TM gap above band 6 of a rectangular photonic crystal of round rods, with plane group p2mg

Light in the plane of an infinite crystal obeys −∇²E = (2πν)² εE, for the field perpendicular to the plane, where ν is 1 over the vacuum wavelength. The cell is spanned by perpendicular vectors of lengths 1 and 1.25. With centres in fractional coordinates, ε = 9 in discs of radius 0.07 centred at (0.05, 1/4), (0.45, 1/4), (0.55, 3/4) and (0.95, 3/4); ε = 9 in discs of radius 0.05 centred at (1/4, 0.6) and (3/4, 0.4); and ε = 1 elsewhere. Bound max ν₆(k) and min ν₇(k) over the Brillouin zone.

Bounds, including that on |k|, are rounded outwards (lower ones down, upper ones up). So are the percentages that bound gap/midgap, which come from the printed bounds on ν.

Wave vectors are listed in the reciprocal basis, so exp(2πi G·r) is periodic for integers G = (h, j), and |G|² = h² + 0.64j². The discs fill f = 4×π×0.07²/1.25 ≈ 0.04926 and 2×π×0.05²/1.25 ≈ 0.01257 of the cell. So ε has mean 1.495 and Fourier coefficients 8 × Σ f F S, where F = 2J₁(x)/x at x = 2π|G| × radius, and S is the mean of exp(−2πi G·r) over the centres. These are the first few, with each entry calculated from unrounded values:

G | G² | x | F | S | coefficient
(0, 1) | 0.64 | 0.35, 0.25 | 0.985, 0.992 | 0, −0.809 | −0.081
(1, 0) | 1 | 0.44, 0.31 | 0.976, 0.988 | 0, 0 | 0
(1, 1) | 1.64 | 0.56, 0.40 | 0.961, 0.980 | −0.309, 0.588 | −0.059
(0, 2) | 2.56 | 0.70, 0.50 | 0.939, 0.969 | −1, 0.309 | −0.340
(1, 2) | 3.56 | 0.83, 0.59 | 0.916, 0.957 | 0, −0.951 | −0.091
(2, 0) | 4 | 0.88, 0.63 | 0.906, 0.951 | 0.809, −1 | 0.193
(2, 1) | 4.64 | 0.95, 0.68 | 0.892, 0.944 | 0, 0.809 | 0.077

Write [g] for a function's matrix in the kept plane waves. Ritz's method, with [ε], gives upper bounds. By Cauchy–Schwarz, multiplication by a positive g is at least the operator that is [1/g]⁻¹ on those waves and 0 on the rest. Apply that to g = c − ε, with a constant c > 9. The omitted waves then decouple and see ε = c. So replacing [ε] by c − [1/g]⁻¹ gives lower bounds, so long as each omitted wave has |k + G|² ≥ cν².

Symmetry and time reversal leave 1/4 of the zone, a quadrilateral with corners Γ = (0, 0), Y = (0, 1/2), X = (1/2, 0) and S = (1/2, 1/2). There |k| ≤ 0.64032, so c = (least omitted |G| − 0.64032)²/1.09², rounded down, serves up to ν = 1.09. Where a coarse search puts the edges:

waves | next G² | c | ν₆ at S | ν₇ at (0, 3/8) | time
15 | 4 | 1.55 | ≤ 1.043, no lower bound | ≤ 1.014, no lower bound | 4 ms
47 | 11.56 | 6.41 | ≤ 0.926, no lower bound | ≤ 0.974, no lower bound | 7 ms
133 | 35.24 | 23.6 | [0.855, 0.890] | [0.938, 0.955] | 41 ms
353 | 89.96 | 65.8 | [0.8773, 0.8824] | [0.9482, 0.9507] | 0.4 s

With 353 waves, the symmetry points and corners have:

k | vacuum ν² | ν₆ | ν₇
Γ | 0, 16/25 (×2), 1 (×2), 41/25 (×4) | [0.805, 0.810] | [0.955, 0.960]
Y | 4/25 (×2), 29/25 (×4), 36/25 (×2) | [0.826, 0.832] | [0.950, 0.953]
X | 1/4 (×2), 0.89 (×4), 9/4 (×2) | [0.829, 0.834] | [0.995, 0.998]
S | 0.41 (×4), 1.69 (×4) | [0.877, 0.883] | [1.020, 1.023]

The quadratic form is convex in k. So on a triangle, the top Ritz value in the centre's six lowest states is greatest at a corner, and bounds ν₆ from above. Five triangles give ν₆ ≤ 0.9263:

corners | its ν there
Γ, Y, (1/4, 1/4) | 0.8268, 0.8856, 0.8855
Γ, X, (1/4, 1/4) | 0.8599, 0.9120, 0.8704
(1/4, 1/4), Y, S | 0.8707, 0.8684, 0.9263
(1/4, 1/4), X, (1/2, 1/4) | 0.9007, 0.8502, 0.8714
(1/4, 1/4), (1/2, 1/4), S | 0.8870, 0.8732, 0.9070

For ν₇, take the lower-bound form, replace it by its tangent in k at the centre, and add a large penalty, of rank six, on its own six lowest states there. The least eigenvalue is then at most ν₇², and concave in k, so it's least at a corner. Five triangles give ν₇ ≥ 0.9188:

corners | its ν there
Γ, (0, 1/4), (1/4, 1/4) | 0.9419, 0.9413, 0.9495
Γ, X, (1/4, 1/4) | 0.9223, 0.9217, 0.9582
(0, 1/4), Y, (1/4, 1/4) | 0.9395, 0.9253, 0.9514
(1/4, 1/4), Y, S | 0.9477, 0.9188, 0.9825
(1/4, 1/4), X, S | 0.9562, 0.9499, 0.9852

Now bisect the worst cell repeatedly, each half keeping its parent's bound if that is better.

triangles | max ν₆ ≤ | min ν₇ ≥ | gap/midgap ≥ | time
2 + 2 | 0.9706 | 0.8776 | not proved | 0.1 s
5 + 5 | 0.9263 | 0.9188 | not proved | 0.5 s
20 + 20 | 0.8852 | 0.9437 | 6.3% | 2.4 s
80 + 80 | 0.8836 | 0.9476 | 6.9% | 9.5 s

So 0.8836 < ν < 0.9476 has no TM mode. Conversely ν₆ ≥ 0.8785 at (7/16, 1/2) and ν₇ ≤ 0.9507 at (0, 3/8), which encloses both edges and limits the ratio to 7.9%. Before rounding, the cutoff's uncertainty in those two levels makes up 93% of the enclosures' combined width. Those two Ritz states hold 74% and 37% of their electric energy where ε = 9.

TE modes fill this gap: band 4 runs from below 0.615 at S to above 0.982 at Y.

With 147 waves and other sizes:

radius | max ν₆ | min ν₇
0.055, 0.035 | [0.946, 1.021] | [0.982, 1.021]
0.065, 0.045 | [0.872, 0.930] | [0.945, 0.993]
0.075, 0.055 | [0.810, 0.853] | [0.911, 0.940]
0.085, 0.065 | [0.758, 0.789] | [0.880, 0.901]